Making a bootstrap see the offset charge of three capacitively coupled Josephson junctions

Superconducting islands 1, 2 and 3 and the ground, 0, are joined by the junctions 1–2, 2–0 (area 0.5) and 2–3. A junction of the default area, 1, has capacitance C and Josephson energy 0.25, in units of e²/2C. A further capacitance C joins each of 1–0, 2–0 and 3–0. H = 4(n − g)ᵀc⁻¹(n − g) + V, where c is the capacitance matrix in units of C, nⱼ = −i ∂/∂φⱼ counts Cooper pairs, with no cut-off, the offset charges are g = (0.5, 0, 0.5), and
  V = −0.125 cos φ₂ − 0.25 cos(φ₁ − φ₂) − 0.25 cos(φ₂ − φ₃).
Bound the ground energy E₀.

Bounds, including those on the charging energy, ε and the shift, are rounded outwards (lower ones down, upper ones up). Gaps and percentages come from the printed numbers.

Here c = [2, −1, 0; −1, 3.5, −1; 0, −1, 2], so the charging energy at g = 0 is 2.4n₁² + 1.6n₁n₂ + 0.8n₁n₃ + 1.6n₂² + 1.6n₂n₃ + 2.4n₃². With the offsets it is 2.4n₁² + 1.6n₁n₂ + 0.8n₁n₃ + 1.6n₂² + 1.6n₂n₃ + 2.4n₃² − 2.8n₁ − 1.6n₂ − 2.8n₃ + 1.4. With uⱼ = exp(iφⱼ), n − g has the same commutators as n, so squares alone can't prove more than the ground energy at g = 0. But charges are integers, which makes each of these products P nonnegative:
  n₁(n₁ − 1), n₂(n₂ − 1), n₃(n₃ − 1), (n₁ + n₂)(n₁ + n₂ − 1), (n₁ + n₃ − 1)(n₁ + n₃ − 2), (n₂ + n₃)(n₂ + n₃ − 1), (n₁ − n₃)(n₁ − n₃ − 1), (n₁ − n₂)(n₁ − n₂ − 1), (n₂ − n₃)(n₂ − n₃ + 1), (n₁ + n₂ + n₃ − 1)(n₁ + n₂ + n₃ − 2)

Subtracting
  1.6n₁(n₁ − 1) + 1.6n₃(n₃ − 1) + 0.2(n₁ + n₂)(n₁ + n₂ − 1) + 0.2(n₂ + n₃)(n₂ + n₃ − 1)
leaves the charging energy 0.6n₁² + 1.2n₁n₂ + 0.8n₁n₃ + 1.2n₂² + 1.2n₂n₃ + 0.6n₃² − n₁ − 1.2n₂ − n₃ + 1.4, which is at least 0.9 for all real n. Its offset can only raise the energy, so E₀ ≥ 0.9 + min ε, where ε is the local energy of any exp F under 0.6n₁² + 1.2n₁n₂ + 0.8n₁n₃ + 1.2n₂² + 1.2n₂n₃ + 0.6n₃² + V. Take
  F = 0.08 cos φ₂ + 0.24 cos(φ₁ − φ₂) + 0.24 cos(φ₂ − φ₃)
  ∂₁F = −0.24 sin(φ₁ − φ₂)
  ∂₂F = −0.08 sin φ₂ + 0.24 sin(φ₁ − φ₂) − 0.24 sin(φ₂ − φ₃)
  ∂₃F = 0.24 sin(φ₂ − φ₃)
  ε = −0.0384 − 0.01152 cos φ₁ − 0.029 cos φ₂ − 0.01152 cos φ₃ − 0.02304 cos(φ₁ − φ₃) − 0.106 cos(φ₁ − φ₂) + 0.00384 cos 2φ₂ − 0.106 cos(φ₂ − φ₃) + 0.01152 cos(φ₁ − 2φ₂) + 0.01152 cos(2φ₂ − φ₃) + 0.01728 cos(2φ₁ − 2φ₂) + 0.02304 cos(φ₁ − 2φ₂ + φ₃) + 0.01728 cos(2φ₂ − 2φ₃)
A sum of squares proves ε ≥ −0.26, so E₀ ≥ 0.64. With more harmonics,
  F = 0.09 cos φ₂ + 0.11 cos(φ₁ − φ₃) + 0.29 cos(φ₁ − φ₂) + 0.34 cos(φ₂ − φ₃) − 0.02 cos(φ₁ − 2φ₂ + φ₃) − 0.01 cos(2φ₂ − 2φ₃)
  ε = −0.06771 − 0.01566 cos φ₁ − 0.017 cos φ₂ − 0.01836 cos φ₃ + 0.00416 cos(φ₁ − φ₃) − 0.07668 cos(φ₁ − φ₂) + 0.00486 cos 2φ₂ − 0.0425 cos(φ₂ − φ₃) + 0.00216 cos(φ₁ − φ₂ + φ₃) + 0.01566 cos(φ₁ − 2φ₂) + 0.01836 cos(2φ₂ − φ₃) + 0.00108 cos(φ₂ − 2φ₃) + 0.00242 cos(2φ₁ − 2φ₃) + 0.00638 cos(2φ₁ − φ₂ − φ₃) + 0.02523 cos(2φ₁ − 2φ₂) + 0.0098 cos(φ₁ + φ₂ − 2φ₃) − 0.00012 cos(φ₁ − 2φ₂ + φ₃) + 0.01068 cos(2φ₂ − 2φ₃) − 0.00216 cos(φ₁ − 3φ₂ + φ₃) − 0.00108 cos(3φ₂ − 2φ₃) − 0.0058 cos(2φ₁ − 3φ₂ + φ₃) − 0.00044 cos(φ₁ + 2φ₂ − 3φ₃) − 0.00912 cos(φ₁ − 3φ₂ + 2φ₃) − 0.00408 cos(3φ₂ − 3φ₃) + 0.0004 cos(2φ₁ − 4φ₂ + 2φ₃) + 0.0004 cos(φ₁ − 4φ₂ + 3φ₃) + 0.00012 cos(4φ₂ − 4φ₃)
Now ε ≥ −0.2, so E₀ ≥ 0.7. On the charge states (0, 0, 0), (0, 0, 1), (0, 1, 0), (1, −1, 1), (1, 0, 0), (1, 0, 1),
  H = [1.4, 0, −0.0625, 0, 0, 0; 0, 1, −0.125, −0.125, 0, 0; −0.0625, −0.125, 1.4, 0, −0.125, 0; 0, −0.125, 0, 1.4, −0.125, −0.0625; 0, 0, −0.125, −0.125, 1, 0; 0, 0, 0, −0.0625, 0, 1.4],
and the vector (0.06, 1, 0.49, 0.49, 1, 0.06) gives E₀ ≤ 0.879.

Level L imposes ⟨O†O⟩ ≥ 0 on products of up to L of V's exponentials, or up to L − 1 and one charge, and ⟨O†PO⟩ ≥ 0 on products of up to L − 1. The duals are checked exactly. The gap is the distance to the best upper bound, relative to the shift E₀(g) − E₀(0) ≈ 0.897.

L | free moments | lower bound without P | with P | gap | seconds
1 | 30 | −0.07 | 0.74 | 0.14 | 0.03
2 | 238 | −0.0309 | 0.8580 | 0.0096 | 2

A trial state with all |nⱼ| ≤ 9 gives E₀ ≤ 0.8666. At g = 0, the last bound without P and a similar trial state put E₀(0) in [−0.0309, −0.0308], so the shift lies in [0.8888, 0.8975].

kept at level 2 (selected cases) | lower bound | part of the full gain
no P | −0.0309 | 0%
only ⟨P⟩ ≥ 0 | 0.8093 | 94.5%
only single islands' P | 0.8318 | 97.1%
only P = n₁(n₁ − 1) | 0.4099 | 49.6%
only P = n₂(n₂ − 1) | −0.0309 | 0%
only P = n₃(n₃ − 1) | 0.4099 | 49.6%
only P = (n₁ + n₂)(n₁ + n₂ − 1) | 0.2295 | 29.3%
only P = (n₁ + n₃ − 1)(n₁ + n₃ − 2) | −0.0309 | 0%
only P = (n₂ + n₃)(n₂ + n₃ − 1) | 0.2295 | 29.3%
only P = (n₁ + n₂ + n₃ − 1)(n₁ + n₂ + n₃ − 2) | −0.0309 | 0%
everything | 0.8580 | 100%

The last optimum without P has ⟨n⟩ = g, and its least ⟨P⟩ is ⟨n₃(n₃ − 1)⟩ = −0.24, which no integer charge allows.

As the first offset varies, with the products P shifted to follow it:

g₁ | E₀, from level 2 and a trial state
0 | [0.5376, 0.5394]
0.1 | [0.53472, 0.53555]
0.2 | [0.56485, 0.56548]
0.3 | [0.63897, 0.63968]
0.4 | [0.7542, 0.7555]